Bounds on the magnetization curve of the mixed-spin (1, 1/2) Heisenberg antiferromagnet on a 3/8-depleted body-centred cubic lattice, J = (1, 1, 1)

Spins 1 (A sites) and 1/2 (B and C sites) sit on an infinite body-centred cubic lattice with 3/8 of its sites removed. Its 3D cell has five sites (A1, A2, B1, B2, C), and B2(0,−1,0) is B2 shifted by (0,−1,0) cells. Each cell's twelve bonds form three symmetry classes:
class 1, J₁ = 1: A1–B2, A1–B2(0,−1,0), A2–B1, A2–B1(−1,0,0) (making chains)
class 2, J₂ = 1: A1–B1, A1–B1(−1,0,0), A2–B2, A2–B2(0,−1,0) (making chains)
class 3, J₃ = 1: A1–C, A1–C(−1,0,0), A2–C(0,0,1), A2–C(0,1,1) (making sheets)
H = Σ J Sᵢ·Sⱼ − h Σ Sᶻᵢ counts each bond once, with ħ = 1. Bound the ground-state energy per site e at every h ≥ 0, and the field h* at which all spins become polarized.

Decimal bounds and ranges are rounded outwards (lower ends down, upper ends up). Gaps come from the rounded bounds.

Let c₁, c₂, c₃ be the mean of ⟨S·S⟩ over each class, and m that of ⟨Sᶻ⟩, which by site letter is m = (2/5)m(A) + (2/5)m(B) + (1/5)m(C). Then e = (4/5)c₁ + (4/5)c₂ + (4/5)c₃ − hm. A piece with total spin T has Tᶻ ≤ T, so any rising line under its levels, plotted against T, is an operator inequality in Tᶻ. Averaged over the piece's symmetry copies, it holds for these means in any state. S₁, S₂, … are a piece's spins as listed, and a sum of spins shares its letter with its quantum number.

The bond B2–A1 has levels −1, 1/2 at T = 1/2, 3/2, so c₁ ≥ max[−1, (3/2)m(A) + (3/2)m(B) − 7/4].
The bond B1–A1 likewise gives c₂ ≥ max[−1, (3/2)m(A) + (3/2)m(B) − 7/4].
The bond C–A1 likewise gives c₃ ≥ max[−1, (3/2)m(A) + (3/2)m(C) − 7/4].
(a) On the three-arm star {A1, B1, C, B1(−1,0,0)}, K = S₂+S₃+S₄ and T = S₁+K give S₁·K = (1/2)T(T+1) − (1/2)K(K+1) − 1. Its lowest level for each T is −5/2, −1, 3/2 at T = 1/2, 3/2, 5/2, and Tᶻ averages to m(A) + 2m(B) + m(C). So
  2c₂ + c₃ ≥ max[−5/2, (3/2)m(A) + 3m(B) + (3/2)m(C) − 13/4, (5/2)m(A) + 5m(B) + (5/2)m(C) − 19/4].
(b) On the four-arm star {B1, A1, A2, A1(1,0,0), A2(1,0,0)}, K = S₂+S₃+S₄+S₅ and T = S₁+K give S₁·K = (1/2)T(T+1) − (1/2)K(K+1) − 3/8. Its lowest level for each T is −1, −3/2, −2, −5/2, 2 at T = 1/2, 3/2, 5/2, 7/2, 9/2, and Tᶻ averages to 4m(A) + m(B). So
  2c₁ + 2c₂ ≥ max[−5/2, 18m(A) + (9/2)m(B) − 73/4].
(c) The four-arm star {C, A1, A1(1,0,0), A2(0,0,−1), A2(0,−1,−1)} has the levels of (b), and Tᶻ averages to 4m(A) + m(C). So
  4c₃ ≥ max[−5/2, 18m(A) + (9/2)m(C) − 73/4].

Minimizing e under these, with c₁ ≤ 1/2, c₂ ≤ 1/2, c₃ ≤ 1/2, |m(A)| ≤ 1, |m(B)| ≤ 1/2 and |m(C)| ≤ 1/2, gives a broken line:
h | optimal c₁, c₂, c₃ | optimal m(A), m(B), m(C) | e ≥
0 to 6 | −5/8, −5/8, −5/8 | 2/3, 1/12, 1/12 | −3/2 − (19/60)h
6 to 15/2 | −1/2, −1/2, 0 | 2/3, 1/6, 1/2 | −4/5 − (13/30)h
above 15/2 | 1/2, 1/2, 1/2 | 1, 1/2, 1/2 | 6/5 − (7/10)h
As e is concave in h, and its slope is at least −7/10, only the corners need proof, each by a positive combination of the inequalities:
  h = 0: e = (4/5)(c₁ + c₂) + (4/5)c₃ ≥ −1 − 1/2 = −3/2
  h = 6: e = (2/5)(2c₁ − 3m(A) − 3m(B)) + (1/5)(2c₃ − 3m(A) − 3m(C)) + (1/5)(4c₂ + 2c₃ − 3m(A) − 6m(B) − 3m(C)) ≥ −7/5 − 7/10 − 13/10 = −17/5
  h = 15/2: e = (2/5)(2c₁ − 3m(A) − 3m(B)) + (1/10)(2c₂ − 3m(A) − 3m(B)) + (1/4)(2c₃ − 3m(A) − 3m(C)) + (3/20)(4c₂ + 2c₃ − 5m(A) − 10m(B) − 5m(C)) ≥ −7/5 − 7/20 − 7/8 − 57/40 = −81/20

Trial states give upper bounds. In the cone state the spins have azimuth 0° at A1, 0° at A2, 180° at B1, 180° at B2, 180° at C in every cell, and one polar angle θ. So e ≤ −(6/5) sin²θ + (6/5) cos²θ − (7/10)h cos θ, which is least at cos θ = (7/48)h, up to 1.
State 1 has A1 and A2 down and the rest up: c₁ = −1/2, c₂ = −1/2, c₃ = −1/2 and m = −1/10, so e ≤ −6/5 + (1/10)h.
State 2 has all spins up: c₁ = 1/2, c₂ = 1/2, c₃ = 1/2 and m = 7/10, so e ≤ 6/5 − (7/10)h.

The pieces are added one at a time below. Gaps are relative to 1.200, the size of the trial energy at h = 0. The last column is what the inequalities allow once e is at most the trial energy, before that is rounded.
h | e ≥ from bonds | with (a) | with (b) | with (c) | e ≤ | gap | m over its saturated value
0 | −2.400 | −2.200 | −1.800 | −1.500 | −1.200 (state 1) | 25% | ≤ 0.53
2 | −3.000 | −2.600 | −2.334 | −2.134 | −1.404 (cone) | 61% | ≤ 0.69
4 | −3.600 | −3.000 | −2.867 | −2.767 | −2.016 (cone) | 63% | 0.18 to 0.83
6 | −4.200 | −3.400 | −3.400 | −3.400 | −3.037 (cone) | 30% | 0.36 to 0.97

Above h = 15/2 the lower bound equals the polarized state's energy, so h* ≤ 15/2. The cone is lower than that state up to h = 48/7. Small tilts εu, with u = −3, −3, 4, 4, 4 on A1, A2, B1, B2, C, do better. As Σ(uᵢ − uⱼ)² is 196, 196 and 196 by class, they change a cell's energy by ε²/2 times hΣSᵢuᵢ² − ΣJSᵢSⱼ(uᵢ − uⱼ)² = 42h − 294, which is negative for h < 7. So 7.000 ≤ h* ≤ 7.500.